Freezing one spin at a time: a lower bound for a 12-site piece of the triangular lattice in the Hubbard model

The sites, with one orbital each, lie on a triangular grid:

                   1   2
 3   4   5   6   7   8
   9      10  11
                12

The 17 nearest-neighbour bonds are 1–2, 3–4–5–6–7–8, 10–11–12, 1–7, 1–8, 2–8, 3–9, 4–9, 5–10, 6–10, 6–11 and 7–11. The Hamiltonian is H = −t Σ hᵢⱼ + U Σ nᵢ↑nᵢ↓, where hᵢⱼ = Σσ (c†ᵢσ cⱼσ + h.c.) hops along a bond. Here t = −1 and U = 2, so energies are in units of |t|.

We bound E₀, the lowest energy of this finite lattice model with 14 electrons, from below using only 12×12 matrices.

Bounds are rounded outwards (lower ones down, upper ones up), unless marked “about”. Gaps and percentages come from the printed numbers.

The one-electron levels are −2.089, −1.935, −1.245, −1 (three times), −0.392, 0.156, 0.820, 2.030, 2.394 and 3.262, so 14 free electrons close a shell below a gap of 0.548. Minimizing the one-body part and the interaction separately gives about −13.32. From above, the best determinant found, which breaks spin symmetry with |n↑ − n↓| up to 0.52, gives −8.999 and a Lanczos vector of spin 0 over 627,264 determinants gives E₀ ≤ −9.623, a correlation energy of 0.624.

Every multiplet has a state with seven electrons of each spin. Write H = H↑ + H↓, where H↑ has the up spins' one-body terms and half of the interaction. The down electrons don't move in H↑ (a Falicov–Kimball model), so its minimum is found by freezing them on seven sites, raising those by 1, and filling the lowest seven levels. H↓ has the same minimum. There are 792 patterns, in 428 symmetry classes, and all were bounded in interval arithmetic in 0.02 s. These are the lowest eight and the highest two. A bond is cut if just one of its ends holds a frozen electron.

frozen on | equivalent patterns | bonds cut | moving electrons there | energy ≥
{2, 3, 4, 5, 7, 11, 12} | 2 | 11 | 3.21 | −5.2298
{2, 4, 5, 6, 7, 11, 12} | 1 | 9 | 3.25 | −5.2100
{2, 3, 5, 6, 7, 11, 12} | 2 | 10 | 3.24 | −5.2038
{2, 3, 5, 7, 9, 11, 12} | 1 | 12 | 3.24 | −5.2036
{2, 4, 5, 7, 10, 11, 12} | 1 | 10 | 3.23 | −5.2023
{1, 2, 3, 5, 7, 11, 12} | 4 | 11 | 3.24 | −5.1891
{1, 2, 4, 5, 7, 11, 12} | 2 | 10 | 3.26 | −5.1885
{2, 3, 5, 7, 10, 11, 12} | 2 | 11 | 3.27 | −5.1796
{1, 2, 3, 4, 6, 8, 9} | 1 | 7 | 3.99 | −4.3991
{1, 3, 4, 6, 8, 9, 10} | 1 | 10 | 3.93 | −4.3316

With {2, 3, 4, 5, 7, 11, 12} frozen, the filled levels are −1.539, −1.299, −1, −0.777, −0.718, −0.265 and 0.368, and the next is 1.090. Before rounding, the filled levels add up to the table's first energy, so E₀ ≥ 2×(−5.2298) = −10.4596. That closes 77% of the distance from −13.32 to the upper bound and leaves 134% of the correlation energy.

Nothing yet makes the frozen and the moving electrons share one density, as the two spins do at Sᶻ = 0 in any multiplet. Adding Σ wᵢ(nᵢ↑ − nᵢ↓) to H↑ and subtracting it from H↓ leaves H unchanged, and keeps the halves mirror images. A moving electron now pays wᵢ and a frozen one −wᵢ. The table gives mean densities per spin and site for the pattern above, each rounded on its own, and tuned values of w, with w₁ = 0.

equivalent sites | frozen | moving | trial state | w
1, 8 | 0 | 0.75 | 0.66 | 0
2 | 1 | 0.40 | 0.54 | −0.11
3, 9 | 1/2 | 0.67 | 0.64 | −0.01
4 | 1 | 0.58 | 0.63 | −0.05
5 | 1 | 0.42 | 0.53 | −0.15
6 | 0 | 0.73 | 0.60 | −0.03
7 | 1 | 0.40 | 0.49 | −0.19
10 | 0 | 0.77 | 0.62 | 0.04
11 | 1 | 0.53 | 0.52 | −0.16
12 | 1 | 0.32 | 0.46 | −0.25

lowest patterns now | bonds cut | filled levels' sum ≥ | Σw over the pattern | energy ≥
{1, 3, 4, 5, 6, 8, 12} | 11 | −5.4333 | −0.49 | −4.9433
{1, 2, 3, 5, 7, 10, 11} | 11 | −5.5227 | −0.58 | −4.9427
{1, 2, 3, 4, 7, 10, 11} | 11 | −5.4223 | −0.48 | −4.9423
{1, 2, 3, 4, 5, 7, 10} | 10 | −5.4122 | −0.47 | −4.9422
{1, 3, 4, 6, 8, 10, 12} | 13 | −5.2415 | −0.3 | −4.9415
{1, 2, 3, 6, 7, 10, 11} | 8 | −5.4004 | −0.46 | −4.9404

So E₀ ≥ 2×(−4.9433) = −9.8866, and the gap shrinks by 68%, to 42% of the correlation energy. For other U and electron numbers N the same steps give:

U | N | a lowest pattern at w = 0 | bonds cut | E₀ ≥ | with tuned w | E₀ ≤ (determinant)
−4 | 14 | {1, 3, 5, 6, 8, 9, 11} | 13 | −37.881 | −37.492 | −35.259
0.5 | 14 | {2, 4, 5, 6, 7, 11, 12} | 9 | −15.522 | −15.291 | −15.223
4 | 14 | {2, 3, 4, 5, 7, 11, 12} | 11 | −4.400 | −3.836 | −1.668
8 | 14 | {2, 3, 4, 5, 7, 10, 11} | 11 | 5.880 | 6.285 | 9.388
16 | 14 | {1, 3, 4, 5, 7, 10, 11} | 10 | 23.481 | 23.893 | 27.099
2 | 8 | {2, 3, 9, 10} | 7 | −11.890 | −11.306 | −10.501
2 | 10 | {2, 3, 5, 9, 12} | 8 | −12.785 | −12.134 | −10.830
2 | 12 | {2, 3, 5, 7, 10, 12} | 13 | −12.434 | −11.432 | −10.263
2 | 16 | {1, 3, 4, 5, 6, 8, 9, 11} | 10 | −7.228 | −6.892 | −6.299
2 | 18 | {1, 3, 4, 6, 7, 8, 9, 10, 11} | 6 | −2.692 | −2.057 | −1.737
2 | 20 | {1, 2, 3, 4, 5, 6, 7, 8, 10, 11} | 3 | 4.784 | 5.201 | 5.448